Free energy of a spin-1 Heisenberg cluster of seven sites

Quantum spins a, b, c, d, e, f, g of size 1 have H = ΣJ S·S′ = a·d + a·e + c·f + c·g + 2 (b·c + b·d + b·e + d·e + f·g). With ħ and Boltzmann's constant 1, bound F = −T ln Z at T = 3.

Bounds are rounded outwards (lower ones down, upper ones up), and the gaps between them come from the printed numbers.

There are 3⁷ = 2187 states. With X = S(S + 1) = 2, the means mₙ of Hⁿ over them are m₁ = 0, m₂ = ΣJ²XX′/3 = (4×2² + 5×4×2²)/3 = 32 and, with three triangles, ade, bde and cfg, m₃ = (2/3)ΣΠ(JX) − ΣJ³XX′/6 = (2/3)(2×16 + 64) − 176/6 = 104/3. Exact integer traces give the next ones as 23296/9, 64280/9, 8023600/27, 107683240/81.

Adding angular momenta, a·(d + e) ≥ −3, 2 b·c ≥ −4, 2 (b·d + b·e + d·e) ≥ −6, c·(f + g) ≥ −3 and 2 f·g ≥ −4, so H ≥ −20. Parallel spins give the ceiling 14.

Z/2187 is the mean over the spectrum of φ(x) = exp(−(1/3)x), whose derivatives alternate in sign. A Gauss, Radau or Lobatto rule replaces the spectrum by a few weighted nodes with the same first K moments. It fixes none, one or both of those two ends as nodes, and the others are the roots of an orthogonal polynomial. By Hermite's remainder it overestimates Z if it has a node at −20, and otherwise underestimates it.
K = 2: Radau gives (2/27) φ(−20) + (25/27) φ(8/5) ≈ 58.21 + 0.54, so F ≥ −35.291.
   Radau gives (49/57) φ(−16/7) + (8/57) φ(14) ≈ 1.842 + 0.001, so F ≤ −24.905.
K = 3: Lobatto gives 0.029594 φ(−20) + 0.87125 φ(−85/93) + 0.09916 φ(14) ≈ 23.254 + 1.182 + 0.001, so F ≥ −32.660.
   Gauss, from the roots of 12x² − 13x − 384, gives 0.5477 φ(−5.141) + 0.4523 φ(6.224) ≈ 3.039 + 0.057, so F ≤ −26.461.
K = 4: Radau, from the roots of 3507x² − 12388x − 98482, gives 0.008854 φ(−20) + 0.63642 φ(−3.8196) + 0.3547 φ(7.352) ≈ 6.957 + 2.273 + 0.031, so F ≥ −29.749.
   Radau, from the roots of 2679x² + 9122x − 58244, gives 0.37851 φ(−6.6663) + 0.5753 φ(3.261) + 0.04623 φ(14) ≈ 3.4924 + 0.1940 + 0.0004, so F ≤ −26.985.
K = 5: Lobatto, from the roots of x² + 1.2311x − 23.728, gives 0.003492 φ(−20) + 0.46542 φ(−5.5254) + 0.4939 φ(4.294) + 0.03717 φ(14) ≈ 2.744 + 2.936 + 0.118 + 0.0003, so F ≥ −28.344.
   Gauss, from the roots of x³ − 2.115x² − 78.60x + 33.00, gives 0.2369 φ(−8.096) + 0.5925 φ(0.4161) + 0.1706 φ(9.795) ≈ 3.520 + 0.516 + 0.007, so F ≤ −27.261.
K = 6: Radau, from the roots of x³ − 4.9259x² − 68.668x + 111.95, gives 0.0012983 φ(−20) + 0.31306 φ(−7.0555) + 0.55208 φ(1.516) + 0.13356 φ(10.47) ≈ 1.020 + 3.289 + 0.333 + 0.004, so F ≥ −27.679.
   Radau, from the roots of x³ + 4.045x² − 57.62x − 100.9, gives 0.15305 φ(−9.141) + 0.53495 φ(−1.639) + 0.28796 φ(6.735) + 0.024036 φ(14) ≈ 3.222 + 0.924 + 0.031 + 0.0002, so F ≤ −27.359.

Twenty traces took 4 s. Gaps are relative to −T ln 2187 − F, which is 4.34 at the last row's midpoint, and K = 11 is skipped.
K | F ≥ | F ≤ | gap
6 | −27.679 | −27.359 | 7.4%
7 | −27.477 | −27.392 | 2.0%
8 | −27.423 | −27.403 | 0.46%
9 | −27.4098 | −27.4056 | 0.097%
10 | −27.40711 | −27.40625 | 0.020%
12 | −27.406432 | −27.406404 | 0.00065%
13 | −27.4064133 | −27.4064092 | 9.4×10⁻⁵%
For the lower bound at K = 6, the bond-by-bond floor −28 gives −28.274, and the floor −13.59 from a certified diagonalization gives −27.482.

The susceptibility has χT = tr M²e^(−H/T)/Z, with M = ΣSᶻ. The same rules bound that trace, on the spectrum weighted by M², and it is divided by the opposite bound on Z. The mean of M² over all states is ΣX/3 = 14/3, that of M²H is (2/9)ΣJXX′ = 112/9, and higher powers of H give 4960/27, 35120/27, 1493648/81, 44178224/243. With K = 12:
T | F ≥ | F ≤ | χT ≥ | χT ≤
12 | −93.567 | −93.566 | 3.750 | 3.751
6 | −48.582 | −48.581 | 3.062 | 3.063
3 | −27.407 | −27.406 | 2.173 | 2.174
3/2 | −18.39 | −18.36 | 1.31 | 1.36
3/4 | −16.70 | −14.93 | 0.06 | 16.82